Beyond T2 with three-electron density matrices: formic anhydride (C₂H₂O₃) with C–H at 1.6 Å, (8e, 8o)

The model geometry is planar C2v, with these bond lengths in Å: C1–O1, C2–O3 1.18; C1–O2, C2–O2 1.36; C1–H1, C2–H2 1.10. Angles: C2–O2–C1 123°, O1–C1–O2 128°, H1–C1–O2 107°. Dihedral: C2–O2–C1–O1 0°. From there C1–H1 and C2–H2 are set to 1.6 Å, the pieces moving rigidly. H is the Coulomb Hamiltonian of 8 electrons in the 8 natural orbitals of a ¹A₁ CASSCF/6-31G solution, with 15 inner orbitals (8 a₁, 1 b₁, 6 b₂) kept full. This finite model is defined by its integrals in double precision, and its lower bounds say nothing about the continuum.

Orbitals (C2v labels; main atomic weights):
1 (a₂): π(C1–O1, C2–O3); O1/O3 2p 61%, C 2p 39%
2 (b₁): π(C1–O1, C2–O3); O1/O3 2p 69%, C 2p 28%
3 (a₁): σ(C–H); H 1s 42%, C 2p 30%
4 (b₂): σ(C–H); H 1s 51%, C 2p 34%
5 (a₁): σ*(C–H); H 1s 57%, C 2s 20%
6 (a₂): π*(C1–O1, C2–O3); C 2p 60%, O1/O3 2p 38%
7 (b₂): σ*(C–H); H 1s 48%, C 2p 28%
8 (b₁): π*(C–O); C 2p 59%, O1/O3 2p 30%

The determinant Φ with occupations |22220000⟩ lies at −301.1482 hartree. E is H's lowest singlet eigenvalue, in millihartree (mEh) from there, and −E will be called the correlation energy. How much of the gap that the two-electron conditions leave do the four three-electron conditions close, and which of them matter?

Energy bounds are rounded outwards (lower ones down, upper ones up). The gaps and percentages that follow come from the printed numbers, except the last sentence's shares, which are rounded to add up to 100%.

⟨H⟩ is linear in the one- and two-electron density matrices (the moments), so its minimum under conditions that every state obeys is a lower bound, here certified in interval arithmetic. The minimizing moments are called the optimum. With annihilators a, occupations n = a†a and their total N, ⟨B†B⟩ ≥ 0 for any linear combination B of monomials aa (D), a†a† (Q) or a†a (G). For aaa (T1) or a†aa (T2), the three-electron terms cancel in ⟨B†B + BB†⟩ ≥ 0. The moments are spin-invariant, and obey the sum rules ⟨X(N − 8)⟩ = ⟨XS_z⟩ = 0 for X = 1 or a†a.

Full CI (468 ¹A₁ functions) gives a state Ψ with the leading weights |22220000⟩ 0.847, |22111010⟩ 0.036, |11220101⟩ 0.032, |22202000⟩ 0.011, |20220200⟩ 0.010, |02220200⟩ 0.010. Ψ proves E ≤ −147.5650 and is numerically exact, so a lower bound's gap to that is its own slack. With two-electron moments alone:
conditions | E ≥ | gap | gap over −E | seconds
DQG | −155.07 | 7.505 | 5.1% | 0.2
DQG+T1 | −148.754 | 1.189 | 0.81% | 0.5
DQG+T1+T2 | −147.6846 | 0.1196 | 0.081% | 2.4

T1 and T2 each ask only that a sum of two squares be positive. With three-electron moments as further unknowns, each square can be held positive alone: ⟨B†B⟩ ≥ 0 for B of type aaa (D3) and a†a†a† (Q3), which add up to T1, and a†aa (E3) and a†a†a (F3), which add up to T2. The sum rules, now also with X = a†a†aa, tie the 56 electron triples to the 28 pairs. The unknowns grow from 316 to 4,348, and the new conditions are matrices of these sizes, by spatial symmetry.
operators | a₁ | a₂ | b₁ | b₂
D3, Q3, spin 1/2 | 42 | 42 | 42 | 42
D3, Q3, spin 3/2 | 14 | 14 | 14 | 14
E3, F3, spin 1/2 | 128 | 128 | 128 | 128
E3, F3, spin 3/2 | 56 | 56 | 56 | 56

Each line below adds some of them to DQG+T1+T2. An eigenvalue is the least value of a condition's mean square over B with coefficients of norm 1, and the last column has those below −10⁻⁵ of the conditions left out, at the optimum found. That optimum is uncertified. Its three-electron moments do not enter ⟨H⟩ and need not be unique, so one violated inequality can sometimes be mended at no cost, even where the whole condition cannot.
added | E ≥ | gap over −E | share of the DQG+T1+T2 gap closed | seconds | eigenvalues
D3 and Q3 | −147.6838 | 0.081% | 0.7% | 66 | E3 −0.0026, F3 −0.0021
E3 | −147.5959 | 0.021% | 74% | 66 | D3 −0.00005, Q3 −0.00081, F3 −0.0012
F3 | −147.6015 | 0.025% | 69% | 64 | D3 −0.0014, Q3 −0.00004, E3 −0.0022
E3 and F3 | −147.5768 | 0.0080% | 90% | 75 | D3 −0.00003, Q3 −0.00002
all four | −147.5764 | 0.0077% | 90% | 79 | –

With D3 and Q3, the optimum violates E3, for example on orbitals 6 [π*(C1–O1, C2–O3)], 7 [σ*(C–H)] and 8 [π*(C–O)]. Take B₁ = a†₈↓a₈↑a₇↑ and B₂ = a†₆↓a₇↑a₆↑.
rounded mean of | Ψ | optimum
B₁†B₁ = n₇↑n₈↑(1−n₈↓) = n₇↑n₈↑ − n₇↑n₈↑n₈↓ | 0.00073 | 0.00043
B₂†B₂ = n₆↑(1−n₆↓)n₇↑ | 0.00075 | 0.00034
B₁†B₂ = −n₇↑a†₆↓a†₈↑a₈↓a₆↑ | 0.00069 | 0.00064
In the last column the cross term's size exceeds the Cauchy–Schwarz limit √(0.00043×0.00034) = 0.00038. For B = B₁ − B₂, ⟨B†B⟩ = 0.00043 + 0.00034 − 2×0.00064 = −0.00051, against 0.00010 in Ψ. T2 lets this pass, because the optimum's ⟨BB†⟩ is about 0.0027, which makes up for it. Imposing this 2×2 block alone gains next to nothing.

With E3, the optimum violates F3, for example on orbitals 1, 2 [π(C1–O1, C2–O3)], 3 [σ(C–H)], 6 [π*(C1–O1, C2–O3)] and 8 [π*(C–O)]. Take B₁ = a†₆↓a†₈↑a₃↓, B₂ = a†₆↑a†₈↓a₃↓, B₃ = a†₁↑a†₂↓a₃↓ and B₄ = a†₁↓a†₂↑a₃↓.
rounded mean of | Ψ | optimum
B₁†B₁ = n₃↓(1−n₆↓)(1−n₈↑) = n₃↓ − n₃↓n₆↓ − n₃↓n₈↑ + n₃↓n₆↓n₈↑ | 0.90418 | 0.90407
B₂†B₂ = n₃↓(1−n₆↑)(1−n₈↓) | 0.90406 | 0.90393
B₃†B₃ = (1−n₁↑)(1−n₂↓)n₃↓ | 0.01781 | 0.01757
B₄†B₄ = (1−n₁↓)(1−n₂↑)n₃↓ | 0.01781 | 0.01754
B₁†B₂ = n₃↓a†₆↑a†₈↓a₈↑a₆↓ | −0.01652 | −0.01652
B₁†B₃ = n₃↓a†₁↑a†₂↓a₈↑a₆↓ | 0.08630 | 0.08617
B₁†B₄ = n₃↓a†₁↓a†₂↑a₈↑a₆↓ | −0.09123 | −0.09117
B₂†B₃ = n₃↓a†₁↑a†₂↓a₈↓a₆↑ | −0.09124 | −0.09119
B₂†B₄ = n₃↓a†₁↓a†₂↑a₈↓a₆↑ | 0.08628 | 0.08615
B₃†B₄ = n₃↓a†₁↓a†₂↑a₂↓a₁↑ | −0.01648 | −0.01629
For B = B₁ − B₂ − 5B₃ + 5B₄, the last column gives ⟨B†B⟩ = 0.90407 + 0.90393 + 25×0.01757 + 25×0.01754 + 2×0.01652 − 10×0.08617 − 10×0.09117 − 10×0.09119 − 10×0.08615 + 50×0.01629 = −0.01351, against 0.00528 in Ψ. T2 lets this pass, because the optimum's ⟨BB†⟩ is about 1.8, which makes up for it. Imposing this 4×4 block alone gains next to nothing.

With F3, the optimum violates E3, for example on orbitals 1, 2 [π(C1–O1, C2–O3)], 6 [π*(C1–O1, C2–O3)], 7 [σ*(C–H)] and 8 [π*(C–O)]. Take B₁ = a†₇↓a₂↓a₁↑, B₂ = a†₇↓a₂↑a₁↓, B₃ = a†₇↓a₈↓a₆↑ and B₄ = a†₇↓a₈↑a₆↓.
rounded mean of | Ψ | optimum
B₁†B₁ = n₁↑n₂↓(1−n₇↓) = n₁↑n₂↓ − n₁↑n₂↓n₇↓ | 0.90516 | 0.90506
B₂†B₂ = n₁↓n₂↑(1−n₇↓) | 0.90506 | 0.90494
B₃†B₃ = n₆↑(1−n₇↓)n₈↓ | 0.01793 | 0.01766
B₄†B₄ = n₆↓(1−n₇↓)n₈↑ | 0.01792 | 0.01763
B₁†B₂ = (1−n₇↓)a†₁↑a†₂↓a₂↑a₁↓ | −0.01650 | −0.01653
B₁†B₃ = (1−n₇↓)a†₁↑a†₂↓a₈↓a₆↑ | −0.09134 | −0.09132
B₁†B₄ = (1−n₇↓)a†₁↑a†₂↓a₈↑a₆↓ | 0.08637 | 0.08632
B₂†B₃ = (1−n₇↓)a†₁↓a†₂↑a₈↓a₆↑ | 0.08638 | 0.08633
B₂†B₄ = (1−n₇↓)a†₁↓a†₂↑a₈↑a₆↓ | −0.09132 | −0.09132
B₃†B₄ = (1−n₇↓)a†₆↑a†₈↓a₈↑a₆↓ | −0.01658 | −0.01631
For B = B₁ − B₂ + 5B₃ − 5B₄, the last column gives ⟨B†B⟩ = 0.90506 + 0.90494 + 25×0.01766 + 25×0.01763 + 2×0.01653 − 10×0.09132 − 10×0.08632 − 10×0.08633 − 10×0.09132 + 50×0.01631 = −0.01209, against 0.01437 in Ψ. T2 lets this pass, because the optimum's ⟨BB†⟩ is about 1.8, which makes up for it. Imposing this 4×4 block alone gains next to nothing.

The optima can be compared with Ψ. In this selection, n with no arrow counts both spins, and S is an orbital's spin.
rounded mean of | Ψ | all four | DQG+T1+T2 | DQG
n₁ | 1.924 | 1.924 | 1.924 | 1.921
n₂ | 1.923 | 1.923 | 1.923 | 1.915
n₃ | 1.917 | 1.917 | 1.917 | 1.914
n₄ | 1.910 | 1.910 | 1.910 | 1.906
n₅ | 0.091 | 0.091 | 0.091 | 0.096
n₆ | 0.085 | 0.085 | 0.086 | 0.092
n₇ | 0.080 | 0.080 | 0.080 | 0.084
n₈ | 0.068 | 0.068 | 0.068 | 0.072
a†₅↑a†₅↓a₄↓a₄↑ | −0.110 | −0.110 | −0.110 | −0.120
a†₆↑a†₆↓a₂↓a₂↑ | −0.104 | −0.104 | −0.104 | −0.113
a†₆↑a†₆↓a₁↓a₁↑ | −0.104 | −0.104 | −0.104 | −0.112
S₃·S₄ | −0.029 | −0.029 | −0.029 | −0.022
S₅·S₇ | −0.029 | −0.029 | −0.029 | −0.022

So −147.5764 ≤ E ≤ −147.5650. The three-electron conditions divide the gap by about 0.1196/0.0114 = 10, for 33 times the run time. What is left is the sum of the certificate's squares in Ψ. In the one found, before rounding, E3 holds 50%, F3 holds 46%, D3 holds 3% and the others 1%.